Five neutrons in the 0j15/2 shell with pairing and a quadrupole force: bounds on the lowest I = 3/2 level

Five neutrons occupy one j = 15/2 orbit, a finite basis of 16 states. In MeV,
H = −2 n₀ − 0.86 n₂ − 0.56 n₄ − 0.17 n₆ + 0.22 n₈ + 0.48 n₁₀ + 0.43 n₁₂ − 0.14 n₁₄,
where n_J counts the pairs of angular momentum J = 0, 2, …, 14. The pair energies are those of a quadrupole–quadrupole attraction, rounded, with a further 1 MeV of attraction for J = 0. Bound E, the lowest of the four levels with total spin I = 3/2.

Bounds are rounded outwards (lower ones down, upper ones up), and the certificate's collected terms down. Gaps and percentages come from the printed numbers.

⟨H⟩ depends only on the mean n_J ≥ 0, so minimizing it under any conditions that every state obeys bounds E from below. There are 5·4/2 = 10 pairs, so E ≥ 10·(−2) = −20. Written as a sum over pairs, I² fixes X = 6 n₂ + 20 n₄ + 42 n₆ + 72 n₈ + 110 n₁₀ + 156 n₁₂ + 210 n₁₄ at I(I + 1) + 5·3·j(j + 1) = 15/4 + 3825/4 = 960. These sum rules give −11.498, at n₀ = 38/7 and n₁₄ = 32/7.

The square of the rank-k multipole operator (k = 2, …, 15) can't be negative. Recoupled into pairs, it is G_k = 5 + 2 Σ R_k(J) n_J ≥ 0, with R_k(J) = −16{15/2 15/2 J; 15/2 15/2 k} (a 6j symbol). With v particles unpaired (the seniority), the quasi-spin Casimir gives n₀ = (5 − v)(13 − v)/32. The levels divide into 1 with v = 3 and 3 with v = 5, so n₀ ≤ 5/8.

Of these 15 inequalities the minimum violates eight. Each step imposes the violated one that raises the bound most. Only the closest runners-up are named, and bounds come from the unrounded minima.
1. G₁₅ ≈ 5 − 2 n₀ − 1.3725 n₂ − 0.5635 n₄ − 0.1342 n₆ − 0.0175 n₈ − 0.0011 n₁₀ − 3×10⁻⁵ n₁₂ − 2×10⁻⁷ n₁₄ is −5.86 there. Imposing G₁₅ ≥ 0 gives E ≥ −5.672, at n₀ ≈ 2.232, n₆ ≈ 3.996 and n₁₄ ≈ 3.772. In its place, G₃ (which was −8.4) would give −6.032, n₀ ≤ 5/8 would give −6.123 and G₅ (which was −9.9) would give −6.666.
2. Imposing n₀ ≤ 5/8 gives E ≥ −5.059, at n₀ = 5/8, n₂ ≈ 0.988, n₄ ≈ 4.25 and n₁₄ ≈ 4.14. In its place, G₇ (which was −3.3) would give −5.627, G₁₃ (which was −2.5) would give −5.635 and G₅ (which was −0.44) would give −5.654.
3. G₃ = 5 − (881790 n₀ + 642694 n₂ + 194470 n₄ − 236642 n₆ − 400722 n₈ − 164970 n₁₀ + 294294 n₁₂ + 248430 n₁₄)/440895 is −1.90 there. Imposing G₃ ≥ 0 gives E ≥ −4.489, at n₀ = 5/8, n₄ ≈ 4.52, n₆ ≈ 0.890 and n₁₄ ≈ 3.96.
4. G₆ = 5 + (125970 n₀ + 21242 n₂ − 55590 n₄ + 4802 n₆ + 39882 n₈ − 36270 n₁₀ + 16354 n₁₂ − 38870 n₁₄)/62985 is −0.12 there. Imposing G₆ ≥ 0 gives E ≥ −4.485, at n₀ = 5/8, n₂ ≈ 0.0542, n₄ ≈ 4.41, n₆ ≈ 0.946 and n₁₄ ≈ 3.96.
Now all 15 hold, and G₁₅ is no longer tight. For a certificate, subtract the conditions with rounded multipliers, collect terms, and give all 10 pairs the lowest coefficient:
H ≥ H − 1.022 (5/8 − n₀) − 0.3084 G₃ − 0.03815 G₆ − 0.002356 (X − 960)
≥ −0.10974 − 0.43750 n₀ − 0.43745 n₂ − 0.43743 n₄ − 0.43739 n₆ − 0.25409 n₈ + 0.12741 n₁₀ + 0.25841 n₁₂ − 0.43745 n₁₄
≥ −0.10974 − 10·0.43750 ≥ −4.485.
Leaving out one group at a time, the linear program falls to −6.123 without the odd-rank G_k, to −5.441 without seniority and to −4.489 without the even-rank G_k.

Trial states in this sector bound E from above. The one of seniority 3, with n_J ≈ 0.63, 0.28, 0.38, 1.89, 2.21, 2.10, 0.92, 1.61, gives E ≤ −0.354. One of greatest G₂, with n_J ≈ 0.03, 0.92, 1.59, 1.27, 1.89, 1.15, 0.99, 2.15, gives E ≤ −0.862. The best I = 3/2 vector in 188 determinants (50 ms), with n_J ≈ 0.17, 0.64, 1.51, 1.44, 2.02, 1.16, 0.89, 2.16, gives E ≤ −0.908. The best vector's excess of 3.577 MeV over −4.485 comes from the certificate's terms (multiplier times value in the unrounded state), led by 0.3084·4.28 for G₃ (37%), 0.56491·1.16 for n₁₀ (18%), 0.69591·0.892 for n₁₂ (17%), 1.022·0.452 for (5/8 − n₀) (13%) and 0.18341·2.02 for n₈ (10%).

For O of the form a†a†a† (T1) or a†a†a (T2), the three-body terms of O†O + OO† ≥ 0 cancel, which leaves 40 matrix conditions on the n_J, of size ≤ 8. Step 4 violates 18, above all T2 at rank 19/2. That one implies 68 n₀ + 144 n₂ − 57 n₄ + 36 n₆ + 65 n₈ − 2 n₁₀ + 48 n₁₂ − 7 n₁₄ ≥ 0, where step 4 has −195, and this cut alone gives −4.429. With all 40, a minimum (uncertified) has n_J ≈ 0.63, 0.98, 2.04, 1.58, 0.95, 0.00, 0.44, 3.38.
conditions | E ≥ | gap | time
sum rules | −11.498 | 712% | <1 ms
linear program | −4.485 | 240% | 1 ms
+ T1 | −4.485 | 240% | 30 ms
+ T2 | −3.583 | 180% | 70 ms
Gaps to the upper bound are shares of the 1.488 MeV of binding below 0.580, the mean energy of all states. So −3.583 ≤ E ≤ −0.908 MeV, with the lower bound from the T2 row, whose own certificate isn't printed.

Nearby spins have these numbers of levels, two lower bounds and upper bound.
I | levels | linear program | + T1, T2 | E ≤
1/2 | 2 | −3.853 | −2.967 | −0.454
3/2 | 4 | −4.485 | −3.583 | −0.908
5/2 | 6 | −4.473 | −3.561 | −0.931
7/2 | 8 | −4.456 | −3.531 | −1.528
9/2 | 9 | −4.435 | −3.492 | −1.542
11/2 | 11 | −4.409 | −3.444 | −2.611
13/2 | 11 | −4.379 | −3.384 | −2.830
15/2 | 13 | −5.091 | −3.972 | −3.025
The ground state lies at or below −3.025. Run on all 27 possible spins, listed or not, the linear program leaves I = 1/2, 3/2, 5/2, 7/2, 9/2, 11/2, 13/2, 15/2, 17/2, 19/2, 21/2, 23/2, 25/2, 27/2, 29/2, 31/2, 33/2, 35/2 or 39/2 for it, the least bound among the rest being −2.866 at I = 37/2. Adding T1 and T2 leaves 3/2 ≤ I ≤ 19/2, the least bound among the rest being −3.016 at I = 21/2.